Anticommutation bounds for the Kitaev–Ising model on a 13-site fragment of the honeycomb lattice

With Pauli matrices X, Y, Z on 13 sites, H is the sum of
−ZᵢZⱼ − 3XᵢXⱼ on i–j = 1–3, 7–8, 9–12
−ZᵢZⱼ − 3YᵢYⱼ on i–j = 3–4, 5–8, 6–9, 7–10, 11–13
−4ZᵢZⱼ on i–j = 2–5, 3–6, 4–7, 8–11, 9–10
Bound its lowest eigenvalue E₀.

Bounds, including those on the stars' eigenvalues, are rounded outwards (lower ones down, upper ones up). Percentages come from the printed bounds.

The 21 terms alone give E₀ ≥ −8×1 − 8×3 − 5×4 = −52. If strings P anticommute in pairs, (Σ cP)² = Σ c². Split H into such groups, and add up their minima:
  −3X₁X₃ − 3Y₃Y₄ − 4Z₃Z₆ ≥ −√34
  −3X₇X₈ − 3Y₇Y₁₀ − 4Z₄Z₇ ≥ −√34
  −3X₉X₁₂ − 3Y₆Y₉ − 4Z₉Z₁₀ ≥ −√34
  −3Y₅Y₈ − 4Z₂Z₅ ≥ −5
  −3Y₁₁Y₁₃ − 4Z₈Z₁₁ ≥ −5
  the 8 terms left, one by one, ≥ −8
So E₀ ≥ −8×1 − 3×√34 − 2×5 ≥ −35.493.

Or split H into stars, each with half of each of one site's bonds. Their lowest eigenvalues are at least −2 for {1,2,12,13}, −3.779 for {3,7,8,9} and −3.001 for {4,5,6,10,11}, so E₀ ≥ −38.121.

From above, take a stabilizer state with Z₁Z₃ = Z₇Z₈ = Z₉Z₁₂ = Z₃Z₄ = Z₅Z₈ = Z₆Z₉ = Z₇Z₁₀ = Z₁₁Z₁₃ = Z₂Z₅ = Z₃Z₆ = Z₄Z₇ = Z₈Z₁₁ = +1. Then Z₉Z₁₀ = Z₃Z₄·Z₆Z₉·Z₇Z₁₀·Z₃Z₆·Z₄Z₇ = +1. The other 8 terms average 0, as each anticommutes with one of these (X₁X₃ with Z₃Z₄, X₇X₈ with Z₅Z₈, X₉X₁₂ with Z₆Z₉, Y₃Y₄ with Z₁Z₃, Y₅Y₈ with Z₇Z₈, Y₆Y₉ with Z₉Z₁₂, Y₇Y₁₀ with Z₇Z₈, Y₁₁Y₁₃ with Z₈Z₁₁). So E₀ ≤ −5×4 − 8×1 = −28.

A Lanczos vector on 8192 states certifies E₀ ≤ −33.28607. Relative to that upper bound, the groups are 6.6% off, the stars 15% and the stabilizer state 16%. A moment bound minimizes ⟨H⟩ requiring only ⟨O†O⟩ ≥ 0, for O in the span of 1 and:
  the 39 single Paulis (104 moments after symmetry): no gain over −52
  the 21 terms, knowing only which anticommute (Lovász): E₀ ≥ −34.582, 3.9% off
  the terms, with their true products (206 moments): E₀ ≥ −34.582, 3.9% off
  + all strings on a site or bond (563 moments, 0.3 s): E₀ ≥ −33.839, 1.7% off
  + products of touching terms (1174 moments, 1 s): E₀ ≥ −33.316, 0.090% off
  + products of any two terms (4709 moments, 43 s): E₀ ≥ −33.2862, <0.001% off

Uncertified means of each type of term:
term | Lovász | last relaxation | a ground state
ZZ on 1–3, 7–8, 9–12 | 0.875 | 0.904 | 0.904
XX | 0.437 | 0.443 | 0.443
ZZ on 3–4, 5–8, 6–9, … | 0.924 | 0.914 | 0.914
YY | 0.521 | 0.417 | 0.417
ZZ on 2–5, 3–6, 4–7, … | 0.779 | 0.788 | 0.788